A waveguide of width 3 with three bulges

x | 0 | 6 | 8 | 9 | 13 | 16 | 17 | 19 | 21 | 23 | 27 | 33 | 39
ceiling | 3 | 3 | 4 | 2 | 2 | 3 | 2 | 3 | 5 | 4 | 6 | 6 | 4
floor | 0 | −1 | −1 | 0 | 1 | 1 | −1 | 0 | 1 | 2 | 1 | 2 | 1

Two hard walls run straight between these heights, and level beyond them. Bound the eigenvalues λₙ of −∇² below the continuum.

Bounds are rounded outwards (lower ones down, upper ones up), and all levels with the potential V are rounded down. Gaps and percentages come from the printed numbers.

The continuum's edge is π²/9 = 1.096623. A cross-section of width w costs at least V = π²/w², so the lowest level of −f″ + Vf is a lower bound. Trial states f(x) times the local transverse ground state instead see W = V + (π²(a² + ab + b²)/3 + (a − b)²/4)/w², where a and b are the floor's and ceiling's slopes. So every level of −f″ + Wf is an upper bound (Born–Huang).

x | w | a, b | Ww²
0 to 6 | 3 to 4 | −1/6, 0 | 109π²/108 + 1/144 = 9.968
6 to 8 | 4 to 5 | 0, 1/2 | 13π²/12 + 1/16 = 10.75
8 to 9 | 5 to 2 | 1, −2 | 2π² + 9/4 = 21.99
9 to 13 | 2 to 1 | 1/4, 0 | 49π²/48 + 1/64 = 10.09
13 to 16 | 1 to 2 | 0, 1/3 | 28π²/27 + 1/36 = 10.26
16 to 17 | 2 to 3 | −2, −1 | 10π²/3 + 1/4 = 33.15
17 to 19 | 3 | 1/2, 1/2 | 5π²/4 = 12.34
19 to 21 | 3 to 4 | 1/2, 1 | 19π²/12 + 1/16 = 15.69
21 to 23 | 4 to 2 | 1/2, −1/2 | 13π²/12 + 1/4 = 10.94
23 to 27 | 2 to 5 | −1/4, 1/2 | 17π²/16 + 9/64 = 10.63
27 to 33 | 5 to 4 | 1/6, 0 | 109π²/108 + 1/144 = 9.968
33 to 39 | 4 to 3 | −1/6, −1/3 | 115π²/108 + 1/144 = 10.52

At the energy edge − κ², the solution that decays on the left starts with f′/f = κ. By Sturm, a level lies lower exactly if f has a node or ends with f′/f < −κ. In unit steps, integrate with each step's least V at κ = 0.76, and with its largest W at κ = 0.7. The integration carries unrounded values.

to x | w there | least V | f′/f | largest W | f′/f
1 | 19/6 | 0.984 | 0.701 | 1.108 | 0.706
2 | 10/3 | 0.888 | 0.634 | 0.994 | 0.645
3 | 7/2 | 0.806 | 0.567 | 0.897 | 0.573
4 | 11/3 | 0.734 | 0.502 | 0.814 | 0.499
5 | 23/6 | 0.672 | 0.438 | 0.741 | 0.425
6 | 4 | 0.617 | 0.374 | 0.678 | 0.350
7 | 9/2 | 0.487 | 0.248 | 0.672 | 0.308
8 | 5 | 0.395 | 0.094 | 0.531 | 0.175
9 | 2 | 0.395 | −0.032 | 5.497 | 2.167
10 | 7/4 | 2.467 | 1.227 | 3.295 | 1.657
11 | 3/2 | 3.223 | 1.627 | 4.485 | 1.963
12 | 5/4 | 4.386 | 1.959 | 6.458 | 2.415
13 | 1 | 6.317 | 2.404 | 10.091 | 3.078
14 | 4/3 | 5.552 | 2.245 | 10.263 | 3.107
15 | 5/3 | 3.553 | 1.755 | 5.773 | 2.280
16 | 2 | 2.467 | 1.416 | 3.695 | 1.771
17 | 3 | 1.097 | 0.867 | 8.287 | 2.767
18 | 3 | 1.097 | 0.782 | 1.371 | 1.048
19 | 3 | 1.097 | 0.765 | 1.371 | 0.902
20 | 7/2 | 0.806 | 0.604 | 1.743 | 1.045
21 | 4 | 0.617 | 0.441 | 1.281 | 0.860
22 | 3 | 0.617 | 0.375 | 1.216 | 0.797
23 | 2 | 1.097 | 0.655 | 2.736 | 1.413
24 | 11/4 | 1.305 | 0.843 | 2.657 | 1.431
25 | 7/2 | 0.806 | 0.624 | 1.405 | 0.966
26 | 17/4 | 0.546 | 0.402 | 0.868 | 0.638
27 | 5 | 0.395 | 0.192 | 0.588 | 0.377
28 | 29/6 | 0.395 | 0.052 | 0.427 | 0.133
29 | 14/3 | 0.422 | −0.045 | 0.458 | −0.021
30 | 9/2 | 0.453 | −0.118 | 0.492 | −0.143
31 | 13/3 | 0.487 | −0.170 | 0.531 | −0.259
32 | 25/6 | 0.526 | −0.198 | 0.574 | −0.396
33 | 4 | 0.568 | −0.185 | 0.623 | −0.626
34 | 23/6 | 0.617 | −0.110 | 0.716 | −1.314
35 | 11/3 | 0.672 | 0.040 | 0.782 | node
36 | 7/2 | 0.734 | 0.232 | 0.858 | –
37 | 10/3 | 0.806 | 0.408 | 0.946 | –
38 | 19/6 | 0.888 | 0.541 | 1.049 | –
39 | 3 | 0.984 | 0.643 | 1.168 | –

The first ends above −0.76 with no node, so no level is below 0.5190. The second has a node, so λ₁ ≤ 0.6067. These and finer steps give these levels, where with V only the first is a bound:

step | levels with V | with W
1 | 0.5265, 0.6836, 0.7308, 0.9025, 0.9583, 0.9967 | 0.5995, 0.8483, 0.8799, 1.0783
1/4 | 0.5474, 0.7310, 0.7619, 0.9703, 1.0281, 1.0382 | 0.5743, 0.8118, 0.8213, 1.0388, 1.096398
1/32 | 0.5539, 0.7477, 0.7711, 0.9836, 1.0523, 1.0585 | 0.5675, 0.8020, 0.8053, 1.0272, 1.09052

Cutting off a lead 1.5 widths down with a Robin wall of coefficient κ leaves a tail that costs at least its threshold minus κ². So λₙ is at least the smaller of that and the cut region's n-th level, which finite elements bound by Lehmann–Goerisch. The same functions, with tails that decay at the rate κ, give upper bounds. Binding is the edge minus the upper bound.

n | κ | lower | upper | binding/edge | gap/binding
1 | 0.7291 | 0.564799 | 0.564800 | 48.5% | 0.00019%
2 | 0.5597 | 0.783255 | 0.783258 | 28.6% | 0.00096%
3 | 0.5493 | 0.794825 | 0.794827 | 27.5% | 0.00066%
4 | 0.2789 | 1.01876 | 1.01877 | 7.10% | 0.013%
5 | 0.1358 | 1.07816 | 1.07818 | 1.68% | 0.11%

Neumann cuts at x = 0 and 39 leave level 6 at or above 1.203, so exactly five levels lie below the edge. Of the binding energies of the first five, in steps of 1/32, V gives 102%, 111%, 108%, 145% and 240%, and W gives 99%, 94%, 97%, 89% and 33%. The stepped V also has one spurious level.